Rabi-coupled bosons on the body-centred cubic lattice at filling 1/2

Each site of the infinite body-centred cubic lattice holds any number of bosons a and b, with n = n_a + n_b. A site has 8 neighbours.
H = −Σ_⟨ij⟩ K_ij + Σ u_i, with K_ij = a_i†a_j + b_i†b_j + h.c. and u = 10n_a(n_a − 1) + 10n_b(n_b − 1) + 60n_a n_b − 8(a†b + b†a).
Bound e, the lowest energy per site at mean density ⟨n⟩ = 1/2.

Bounds and percentage ranges are rounded outwards (lower ends down, upper ends up). Gaps and other percentages come from the printed numbers.

Anderson's bound writes H as a sum of overlapping cluster Hamiltonians h, each at least its lowest level. A chemical potential handles the density: replacing u by v = u + 6.3n shifts e by 3.15. Each h conserves N = Σ n, so small N can be diagonalized (levels at or near the minimum are rounded down, to certified floors). For the tail of large N, h is bounded by a sum of one-site floors, since ±K_ij ≤ n_i + n_j, and minimizing over the composition, with a†b + b†a ≤ n, gives u ≥ 10n² − 18n.
A bond has h = −K₁₂ + (1/8)(v₁ + v₂). On |b, b⟩, |a, b⟩, |a, a⟩, |b², 0⟩, |ab, 0⟩, |a², 0⟩ (symmetrized) it is [1.575, −√2, 0, −2, 0, 0; −√2, 1.575, −√2, 0, −2, 0; 0, −√2, 1.575, 0, 0, −2; −2, 0, 0, 4.075, −√2, 0; 0, −2, 0, −√2, 9.075, −√2; 0, 0, −2, 0, −√2, 4.075]. For N = 0…2 the lowest levels are 0, −1.2126, −1.211. For whole n the floor is 1.25n² − 2.4625n ≥ 1.3n − 2.525 on each end, so h ≥ 1.3N − 5.05, which is at least −1.15 from N = 3 on. So e ≥ −3.15 + 4 × (−1.2126) ≥ −8.001.

For the star of bonds around a site, let h be 0.52u + 5.19n at the centre, plus the mean of 0.48u + 4.8n − 4K over its 8 neighbours. For N = 0…8 the lowest levels are 0, −0.911, −1.359, −1.616, −1.7361, −1.7364, −1.617, −1.362, −0.929, and none is below −0.170 from there to N = 14. For whole n the floor is 5.2n² − 8.17n ≥ n − 3.97 on the centre and 0.6n² − 0.98n ≥ n − 1.56 on each of 8 tips, so h ≥ N − 16.45, which is at least −1.45 from N = 15 on. The stars add up to H with u replaced by u + 9.99n, so e ≥ −4.995 − 1.7364 ≥ −6.732.

Trial states bound e from above. The best Gutzwiller product of one-site states that was found has probabilities P(0), P(1), … ≈ 0.514, 0.473, 0.013, <0.001, … with |⟨a⟩| = 0.43 and |⟨b⟩| = 0.43. From its unrounded amplitudes, on-site energy −3.5608 and hopping −2.9129 give e ≤ −6.473. Products of clusters of 2 sites, holding 1/8 of the bonds, give −6.481. Those of 3 sites, holding 1/6 of the bonds, give −6.484.

In the table, a cluster's bonds first have equal weights within a class, each with its share of its ends. Then each u, n and bond gets its own weight. The chemical potential is optimized for every entry. Sectors up to the listed N are certified one by one, on symmetric states, which hold the lowest level by Perron–Frobenius. Gaps from the reweighted bounds to −6.484 are relative to T = 2.92, the size of the hopping energy in the cluster product.
clusters | sites | N ≤ | states in the largest sector | e ≥ (equal) | e ≥ (reweighted) | gap | seconds
bonds | 2 | 18 | 670 | −8.001 | −8.001 | 52% | 0.2
pairs of adjacent bonds | 3 | 5 | 136 | −7.199 | −7.199 | 24% | 0.1
4-rings | 4, 4 | 6 | 269 | −7.183 | −7.183 | 24% | 0.2
stars | 9 | 16 | 330996 | −6.733 | −6.732 | 8.5% | 190

For the stars, leaving the weights of n or of u unoptimized gives −6.732 or −6.732. With all weights free, also making equivalent sites agree on every P(n) up to n = 4 adds nothing visible. At the reweighted optimum (−6.732) the 9-site cluster has N = 4 and 5 with weights 0.50 and 0.50, and P(n) ≈ 0.512, 0.476, 0.012, <0.001, … on a site of degree 8, against 0.513, 0.474, 0.013, <0.001, … in the cluster product. Thus −6.732 ≤ e ≤ −6.484, and the Gutzwiller bound is too high by 0.37% to 8.9% of T.

With the hopping scaled by s, using reweighted 4-rings:
s | e ≥ | Gutzwiller e ≤
1/4 | −4.735 | −4.529
1/2 | −5.516 | −5.120
3/4 | −6.335 | −5.769
5/4 | −8.055 | −7.223
3/2 | −8.946 | −8.010
2 | −10.772 | −9.670
As e is concave in s, the true hopping energy at s = 1 is at least (−10.772 + 6.484)/1 = −4.288 and at most (−6.484 + 4.735)/0.75 = −2.332.